From DQG towards DQG+T1+T2, one inequality at a time: ClSS, (7e, 6o)

The model geometry is Cs, with these bond lengths in Å: S1–S2 1.92; S2–Cl 2.11. Angle: Cl–S2–S1 111°. H is the Coulomb Hamiltonian of 7 electrons in the 6 natural orbitals of a ²A″ CASSCF/cc-pVTZ solution, with 21 inner orbitals (17 a′, 4 a″) kept full. This finite model is defined by its integrals in double precision, and its lower bounds say nothing about the continuum.

Orbitals (Cs labels; main atomic weights):
1 (a″): π(S1–S2); S2 3p 68%, S1 3p 30%
2 (a′): σ(S1–S2); S2 3p 48%, S1 3p 46%
3 (a′): σ(S2–Cl); Cl 3p 61%, S2 3p 36%
4 (a″): π*(S1–S2); S1 3p 69%, S2 3p 30%
5 (a′): σ*(S2–Cl); S2 3p 38%, Cl 3p 30%
6 (a′): σ*(S1–S2); S2 3p 41%, S1 3p 35%

The determinant Φ with occupations |222100⟩ and unpaired spins up lies at −1254.5917 hartree. E is H's lowest doublet eigenvalue, in millihartree (mEh) from there, and −E will be called the correlation energy. Starting from the DQG lower bound, how much does each short violated inequality of type T1 or T2 buy?

Energy bounds are rounded outwards (lower ones down, upper ones up). The gaps and percentages that follow come from the printed numbers.

⟨H⟩ is linear in the one- and two-electron density matrices (the moments), so its minimum under conditions that every state obeys is a lower bound, here certified in interval arithmetic. The minimizing moments are called the optimum. With annihilators a, occupations n = a†a and their total N, ⟨B†B⟩ ≥ 0 for any linear combination B of monomials aa (D), a†a† (Q) or a†a (G). For aaa (T1) or a†aa (T2), the three-electron terms cancel in ⟨B†B + BB†⟩ ≥ 0. With S_z = S = 1/2, the sum rules are ⟨X(N↑ − 4)⟩ = ⟨X(N↓ − 3)⟩ = ⟨XS₊⟩ = 0 for X = 1 or a†a.

Full CI (102 ²A″ functions) gives a state Ψ with the leading weights |222100⟩ 0.958, |220120⟩ 0.014, |112201⟩ 0.0092, |202102⟩ 0.0043, |220111⟩ 0.0034, |112210⟩ 0.0033 and occupations 1.985, 1.971, 1.960, 1.014, 0.043, 0.027. Ψ proves E ≤ −43.1192 and is numerically exact, so a lower bound's gap to that is its own slack. DQG gives E ≥ −44.811, a gap of 3.9% of the correlation energy, and DQG+T1+T2 gives E ≥ −43.1853 (0.15%, in 3.1 s). Each step below finds a few monomials that expose a violation in the last optimum, imposes the condition on all their combinations (a small block of its matrix), and minimizes again. Progress is given as a share of the way from DQG to DQG+T1+T2. Moments are uncertified, and those of the DQG optimum include the occupations 1.983, 1.969, 1.959, 1.015, 0.045, 0.030.

Step 1. The optimum violates T1 on orbitals 1 [π(S1–S2)], 3 [σ(S2–Cl)] and 4 [π*(S1–S2)]. For B = a₄↓a₃↓a₁↓ (braces are anticommutators), {B†, B} = n₁↓n₃↓n₄↓ + (1−n₁↓)(1−n₃↓)(1−n₄↓) = 1 − n₁↓ − n₃↓ − n₄↓ + n₁↓n₃↓ + n₁↓n₄↓ + n₃↓n₄↓ has the mean 0.0003 in Ψ, but −0.0015 in that optimum. Then E ≥ −44.796, up by 0.015, and 0.9% of the way.

Step 2. The optimum violates T1 on orbitals 1 [π(S1–S2)], 4 [π*(S1–S2)] and 6 [σ*(S1–S2)]. For B = a₆↓a₄↓a₁↓, {B†, B} = n₁↓n₄↓n₆↓ + (1−n₁↓)(1−n₄↓)(1−n₆↓) = 1 − n₁↓ − n₄↓ − n₆↓ + n₁↓n₄↓ + n₁↓n₆↓ + n₄↓n₆↓ has the mean 0.0003 in Ψ, but −0.0008 in that optimum. Then E ≥ −44.780, up by 0.016, and 1.9% of the way.

Step 3. The optimum violates T2 on orbitals 2 [σ(S1–S2)], 3 [σ(S2–Cl)] and 6 [σ*(S1–S2)]. Take B₁ = a†₃↑a₆↓a₂↓ and B₂ = a†₃↑a₆↓a₃↓.
rounded mean of | Ψ | after step 2
{B₁†, B₁} = n₂↓(1−n₃↑)n₆↓ + (1−n₂↓)n₃↑(1−n₆↓) = n₃↑ − n₂↓n₃↑ + n₂↓n₆↓ − n₃↑n₆↓ | 0.0054 | 0.0042
{B₂†, B₂} = (1−n₃↑)n₃↓n₆↓ + n₃↑(1−n₃↓)(1−n₆↓) | 0.0015 | 0.0013
{B₁†, B₂} = [(1−n₃↑)n₆↓ − n₃↑(1−n₆↓)]a†₂↓a₃↓ = −(n₃↑ − n₆↓)a†₂↓a₃↓ | −0.0022 | −0.0036
In the last column the cross term's size exceeds the Cauchy–Schwarz limit √(0.0042×0.0013) = 0.0023. For B = B₁ + B₂, ⟨B†B + BB†⟩ = 0.0042 + 0.0013 − 2×0.0036 = −0.0017, against 0.0025 in Ψ. Then E ≥ −44.776, up by 0.004, and 2.2% of the way.

Step 4. The optimum violates T2 on orbitals 2 [σ(S1–S2)], 3 [σ(S2–Cl)] and 6 [σ*(S1–S2)]. Take B₁ = a†₃↓a₆↑a₂↑ and B₂ = a†₃↓a₆↑a₃↑.
rounded mean of | Ψ | after step 3
{B₁†, B₁} = n₂↑(1−n₃↓)n₆↑ + (1−n₂↑)n₃↓(1−n₆↑) = n₃↓ − n₂↑n₃↓ + n₂↑n₆↑ − n₃↓n₆↑ | 0.0056 | 0.0055
{B₂†, B₂} = n₃↑(1−n₃↓)n₆↑ + (1−n₃↑)n₃↓(1−n₆↑) | 0.0016 | 0.0017
{B₁†, B₂} = [(1−n₃↓)n₆↑ − n₃↓(1−n₆↑)]a†₂↑a₃↑ = −(n₃↓ − n₆↑)a†₂↑a₃↑ | −0.0028 | −0.0041
In the last column the cross term's size exceeds the Cauchy–Schwarz limit √(0.0055×0.0017) = 0.0031. For B = B₁ + 2B₂, ⟨B†B + BB†⟩ = 0.0055 + 4×0.0017 − 4×0.0041 = −0.0041, against 0.0008 in Ψ. Then E ≥ −44.772, up by 0.004, and 2.4% of the way.

Step 5. The optimum violates T2 on orbitals 2 [σ(S1–S2)], 5 [σ*(S2–Cl)] and 6 [σ*(S1–S2)]. Take B₁ = a†₂↓a₅↑a₂↑ and B₂ = a†₅↓a₆↑a₅↑.
rounded mean of | Ψ | after step 4
{B₁†, B₁} = n₂↑(1−n₂↓)n₅↑ + (1−n₂↑)n₂↓(1−n₅↑) = n₂↓ − n₂↑n₂↓ + n₂↑n₅↑ − n₂↓n₅↑ | 0.0064 | 0.0081
{B₂†, B₂} = n₅↑(1−n₅↓)n₆↑ + (1−n₅↑)n₅↓(1−n₆↑) | 0.0020 | 0.0003
{B₁†, B₂} = −[n₅↑ + (1−n₅↑)]a†₂↑a†₅↓a₆↑a₂↓ = −a†₂↑a†₅↓a₆↑a₂↓ | −0.0029 | −0.0031
In the last column the cross term's size exceeds the Cauchy–Schwarz limit √(0.0081×0.0003) = 0.0016. For B = B₁ + 2B₂, ⟨B†B + BB†⟩ = 0.0081 + 4×0.0003 − 4×0.0031 = −0.0031, against 0.0028 in Ψ. Then E ≥ −44.765, up by 0.007, and 2.8% of the way.

Step 6. The optimum violates T1 on orbitals 2 [σ(S1–S2)], 3 [σ(S2–Cl)], 5 [σ*(S2–Cl)] and 6 [σ*(S1–S2)]. Take B₁ = a₆↓a₆↑a₂↓ and B₂ = a₆↓a₅↓a₃↑.
rounded mean of | Ψ | after step 5
{B₁†, B₁} = n₂↓n₆↑n₆↓ + (1−n₂↓)(1−n₆↑)(1−n₆↓) = 1 − n₂↓ − n₆↑ − n₆↓ + n₂↓n₆↑ + n₂↓n₆↓ + n₆↑n₆↓ | 0.0028 | 0.0028
{B₂†, B₂} = n₃↑n₅↓n₆↓ + (1−n₃↑)(1−n₅↓)(1−n₆↓) | 0.0011 | −0.0002
{B₁†, B₂} = [n₆↓ + (1−n₆↓)]a†₂↓a†₆↑a₅↓a₃↑ = a†₂↓a†₆↑a₅↓a₃↑ | 0.0009 | 0.0015
The last column's −0.0002 for B₂ is already impossible, and the cross term makes it worse. For B = B₁ − 2B₂, ⟨B†B + BB†⟩ = 0.0028 − 4×0.0002 − 4×0.0015 = −0.0040, against 0.0036 in Ψ. Then E ≥ −44.760, up by 0.005, and 3.1% of the way.

Step 7. The optimum violates T2 on orbitals 1 [π(S1–S2)], 2 [σ(S1–S2)] and 4 [π*(S1–S2)]. Take B₁ = a†₁↑a₄↓a₂↑ and B₂ = a†₂↓a₄↓a₁↓.
rounded mean of | Ψ | after step 6
{B₁†, B₁} = (1−n₁↑)n₂↑n₄↓ + n₁↑(1−n₂↑)(1−n₄↓) = n₁↑ − n₁↑n₂↑ − n₁↑n₄↓ + n₂↑n₄↓ | 0.00830 | 0.00827
{B₂†, B₂} = n₁↓(1−n₂↓)n₄↓ + (1−n₁↓)n₂↓(1−n₄↓) | 0.00095 | 0.00039
{B₁†, B₂} = [n₄↓ + (1−n₄↓)]a†₂↑a†₂↓a₁↓a₁↑ = a†₂↑a†₂↓a₁↓a₁↑ | 0.00199 | 0.00287
In the last column the cross term's size exceeds the Cauchy–Schwarz limit √(0.00827×0.00039) = 0.00180. For B = B₁ − 2B₂, ⟨B†B + BB†⟩ = 0.00827 + 4×0.00039 − 4×0.00287 = −0.00165, against 0.00414 in Ψ. Then E ≥ −44.747, up by 0.013, and 3.9% of the way.

Step 8. The optimum violates T1 on orbitals 1 [π(S1–S2)], 2 [σ(S1–S2)], 3 [σ(S2–Cl)] and 4 [π*(S1–S2)]. Take B₁ = a₄↓a₂↓a₁↓ and B₂ = a₄↓a₃↓a₁↓.
rounded mean of | Ψ | after step 7
{B₁†, B₁} = n₁↓n₂↓n₄↓ + (1−n₁↓)(1−n₂↓)(1−n₄↓) = 1 − n₁↓ − n₂↓ − n₄↓ + n₁↓n₂↓ + n₁↓n₄↓ + n₂↓n₄↓ | 0.0004 | 0.0002
{B₂†, B₂} = n₁↓n₃↓n₄↓ + (1−n₁↓)(1−n₃↓)(1−n₄↓) | 0.0003 | 0.0000
{B₁†, B₂} = [n₁↓n₄↓ − (1−n₁↓)(1−n₄↓)]a†₂↓a₃↓ = −(1 − n₁↓ − n₄↓)a†₂↓a₃↓ | 0.0000 | 0.0006
In the last column B₂ has a mean square of about zero, which by Cauchy–Schwarz leaves no room for such a cross term. For B = B₁ − B₂, ⟨B†B + BB†⟩ = 0.0002 + 0.0000 − 2×0.0006 = −0.0010, against 0.0007 in Ψ. Then E ≥ −44.738, up by 0.009, and 4.5% of the way.

Some later steps, taken in the same way:
step | type | the block's lowest eigenvalue | E ≥ | of the way | gap over −E
10 | T1 | −0.00056 | −44.723 | 5.4% | 3.7%
15 | T1 | −0.00065 | −44.694 | 7.2% | 3.7%
20 | T1 | −0.00035 | −44.661 | 9.2% | 3.6%
30 | T2 | −0.00035 | −44.568 | 15% | 3.4%
40 | T1 | −0.00015 | −44.499 | 19% | 3.2%

At step 10, withdrawing the block of step 1, 2, 3, 4, 5, 6, 7 or 8 would cost under 0.001, 0.001, 0.004, 0.018, 0.003, 0.001, 0.020 or 0.008 mEh. After step 40, the whole matrices still have an eigenvalue of −0.0015 in T1 and −0.0025 in T2.